Lehmann's and Ritz's bounds from two functions for a linear rotor in an axial field

A linear rotor has H = L² + V with V = −(1/2) cos θ + cos²θ, in units of its rotational constant. E₀ < E₁ < … are its levels among functions of θ alone. Enclose E₀ and E₁ with 2 × 2 matrices.

Bounds, including those on roots, are rounded outwards (lower ones down, upper ones up). Percentage gaps come from the rounded numbers as printed.

Here ∇²ψ = ψ″ + ψ′ cot θ, with weight sin θ. With c = cos θ ∈ [−1, 1], V = c² − c/2.

Without V, level n is n(n + 1). Since
  V + 1/16 = c² − c/2 + 1/16 = (c − 1/4)² ≥ 0
min–max gives E₂ ≥ 6 − 1/16 = 95/16 > 23/4.

Put K = H − 23/4, and take χ₁ = 1 and χ₂ = c. Then Kχ₁ = c² − c/2 − 23/4 and Kχ₂ = c³ − c²/2 − 15c/4. Averaging over the normalized measure, ⟨cⁿ⁺²⟩/⟨cⁿ⟩ = (n + 1)/(n + 3) and odd moments vanish, so ⟨c²⟩ = 1/3, ⟨c⁴⟩ = 1/5 and ⟨c⁶⟩ = 1/7. Then
  A₁₁ = (χ₁, Kχ₁) = ⟨c² − c/2 − 23/4⟩ = 1/3 − 23/4 = −65/12
  A₁₂ = (χ₁, Kχ₂) = ⟨c³ − c²/2 − 15c/4⟩ = −1/6
  A₂₂ = (χ₂, Kχ₂) = ⟨c⁴ − c³/2 − 15c²/4⟩ = 1/5 − 5/4 = −21/20
  B₁₁ = (Kχ₁, Kχ₁) = ⟨c⁴ − c³ − 45c²/4 + 23c/4 + 529/16⟩ = 1/5 − 15/4 + 529/16 = 2361/80
  B₁₂ = (Kχ₁, Kχ₂) = ⟨c⁵ − c⁴ − 37c³/4 + 19c²/4 + 345c/16⟩ = −1/5 + 19/12 = 83/60
  B₂₂ = (Kχ₂, Kχ₂) = ⟨c⁶ − c⁵ − 29c⁴/4 + 15c³/4 + 225c²/16⟩ = 1/7 − 29/20 + 75/16 = 1893/560
and the overlaps are S = [[1, 0], [0, 1/3]]. A is negative definite, with determinant 815/144.

Write E = 23/4 − s. Ritz's det(A + sS) = 0 is 240s² − 2056s + 4075 = 0, with roots of at least 5.4528 and 3.1138. Lehmann's det(B + sA) = 0 is 2282000s² − 19691192s + 39452789 = 0, with roots of at most 5.466 and 3.163. The latter is Ritz's method for 1/K on the vectors Kχ, and gives lower bounds on E₀ and E₁, since K has no third negative level.

So 0.2840 ≤ E₀ ≤ 0.2972 and 2.5870 ≤ E₁ ≤ 2.6362, gaps of 0.57% and 2.1% of the numerical spacing. The uncertified numerical values are 0.28578 and 2.60846.